Three lower bounds compared for a quadratic-plus-quartic potential in three dimensions

(a) A particle in three dimensions has H = −∇² + V with V = r⁴/2 − 4r² (ħ²/2m = 1). E₀ is its lowest energy with angular momentum ℓ = 1. Bound E₀ by a solvable potential, by a factorization and by Temple's inequality.
(b) As in (a), with V = r⁴ − 4r².

Bounds are rounded outwards (lower ones down, upper ones up), and energy variances are rounded up. Gaps, percentages and ratios of misses come from the rounded numbers as printed.

(a) Writing ψ = rYf(r), with Y a spherical harmonic, makes f a radial function in 5 dimensions, with ∇²f = f″ + 4f′/r and weight r⁴.

The harmonic potential V₀ = r²/4 has levels eₙ = (1/2)(4n + 5). Since
  V − V₀ + 289/32 = r⁴/2 − 17r²/4 + 289/32 = (1/2)(r² − 17/4)² ≥ 0
min–max gives E₀ ≥ 5/2 − 289/32 = −209/32.

For real W(r), integrating ‖f′ + Wf‖² by parts gives H = A†A + U, with A = d/dr + W and U = V + div W − W², where div W = W′ + 4W/r (it is enough to treat f that vanish near r = 0). As A†A ≥ 0, E₀ ≥ inf U, and a number lies under U if the difference can be written with no negative term. With W = br² + ar, U = (1/2 − b²)r⁴ − 2abr³ − (a² + 4)r² + 6br + 5a, and inf U is largest near a = −0.849 and b = 0.707. For W = 7r²/10 − 9r/10,
  div W = 21r/5 − 9/2 and W² = 49r⁴/100 − 63r³/50 + 81r²/100
  U = r⁴/100 + 63r³/50 − 481r²/100 + 21r/5 − 9/2
  U + 77/15 = r(r − 23/12)²(r/100 + 779/600) + (25/192)(r − 11/5)² + 289r/86400 + 1/320 ≥ 0
so E₀ ≥ −77/15 > −5.14.

Let E₁ be the next level in this sector. The harmonic potential V₀ = r² has levels eₙ = 4n + 5. Since
  V − V₀ + 25/2 = r⁴/2 − 5r² + 25/2 = (1/2)(r² − 5)² ≥ 0
min–max gives E₁ ≥ 9 − 25/2 = −7/2. If E₁ ≥ ρ, then (H − E₀)(H − ρ) ≥ 0, so a state of mean energy η < ρ and variance σ² gives Temple's bounds η − σ²/(ρ − η) ≤ E₀ ≤ η.

For f = φ = r^(13/4) e^(−3r²/4), (H − 69/4)f = (r⁴/2 − 25r²/4 − 325/(16r²))φ. Averaging over the normalized φ², ⟨rⁿ⁺²⟩/⟨rⁿ⟩ = (2n + 23)/6, so ⟨1/r⁴⟩ = 12/95, ⟨1/r²⟩ = 6/19, ⟨r²⟩ = 23/6, ⟨r⁴⟩ = 69/4, ⟨r⁶⟩ = 713/8 and ⟨r⁸⟩ = 24955/48. Then
  (f, (H − 69/4)f) = ⟨r⁴/2 − 25r²/4 − 325/(16r²)⟩ = 69/8 − 575/24 − 975/152 = −9917/456
  ‖(H − 69/4)f‖² = ⟨r⁸/4 − 25r⁶/4 + 625r⁴/16 − 325r²/16 + 8125/32 + 105625/(256r⁴)⟩ = 24955/192 − 17825/32 + 43125/64 − 7475/96 + 8125/32 + 63375/1216 = 577515/1216
so η = 69/4 − 9917/456 = −2051/456 and σ² = 577515/1216 − (9917/456)² < 1.97. Thus E₀ ≥ −2051/456 − 1.97/(−7/2 + 2051/456) > −6.48.

So −5.14 ≤ E₀ ≤ −4.49, a gap of 19% of the height above the bottom of the well (3.39). Numerically (uncertified) E₀ ≈ −4.607. On the same scale the lower bounds −6.54, −5.14 and −6.48 miss it by 57%, 16% and 55%, and the upper by 3.5%. Here the factorization comes 1.873/0.533 ≈ 3.5 times closer than Temple's inequality.

(b) The harmonic potential V₀ = r² has levels eₙ = 4n + 5. Since
  V − V₀ + 25/4 = r⁴ − 5r² + 25/4 = (r² − 5/2)² ≥ 0
min–max gives E₀ ≥ 5 − 25/4 = −5/4.

With W = ar², U = (1 − a²)r⁴ − 4r² + 6ar, and inf U is largest near a = 0.698. For W = 2r²/3,
  div W = 4r and W² = 4r⁴/9
  U = 5r⁴/9 − 4r² + 4r
  U + 3/10 = 5r⁴/9 − 4r² + 4r + 3/10 = r(r − 8/5)²(5r/9 + 16/9) + (4/15)(r − 31/30)² + 103/6750 ≥ 0
so E₀ ≥ −3/10 = −0.3.

The harmonic potential V₀ = 9r²/4 has levels eₙ = (3/2)(4n + 5). Since
  V − V₀ + 625/64 = r⁴ − 25r²/4 + 625/64 = (r² − 25/8)² ≥ 0
min–max gives E₁ ≥ 27/2 − 625/64 = 239/64 > 11/3.

For f = (1 + 4r²/3)φ with φ = e^(−r²), Hf = (4r⁶/3 − 29r⁴/3 + 16r² − 10/3)φ. Averaging over the normalized φ², ⟨rⁿ⁺²⟩/⟨rⁿ⟩ = (n + 5)/4, so ⟨r²⟩ = 5/4, ⟨r⁴⟩ = 35/16, ⟨r⁶⟩ = 315/64, ⟨r⁸⟩ = 3465/256, ⟨r¹⁰⟩ = 45045/1024 and ⟨r¹²⟩ = 675675/4096. Then
  ‖f‖² = ⟨16r⁴/9 + 8r²/3 + 1⟩ = 35/9 + 10/3 + 1 = 74/9
  (f, Hf) = ⟨16r⁸/9 − 104r⁶/9 + 35r⁴/3 + 104r²/9 − 10/3⟩ = 385/16 − 455/8 + 1225/48 + 130/9 − 10/3 = 275/72
  ‖Hf‖² = ⟨16r¹²/9 − 232r¹⁰/9 + 1225r⁸/9 − 2864r⁶/9 + 2884r⁴/9 − 320r²/3 + 100/9⟩ = 75075/256 − 145145/128 + 471625/256 − 6265/4 + 25235/36 − 400/3 + 100/9 = 1805/128
so η = (275/72)/(74/9) = 275/592 and σ² = (1805/128)/(74/9) − (275/592)² = 4105/2738. Thus E₀ ≥ 275/592 − (4105/2738)/(11/3 − 275/592) = −335/90992 > −0.004.

So −0.004 ≤ E₀ ≤ 0.47, a gap of 11% of the height above the bottom of the well (4.32). Numerically (uncertified) E₀ ≈ 0.322. On the same scale the lower bounds −1.25, −0.30 and −0.004 miss it by 36%, 14% and 7.5%, and the upper by 3.4%. Here Temple's inequality comes 0.622/0.326 ≈ 1.9 times closer than the factorization.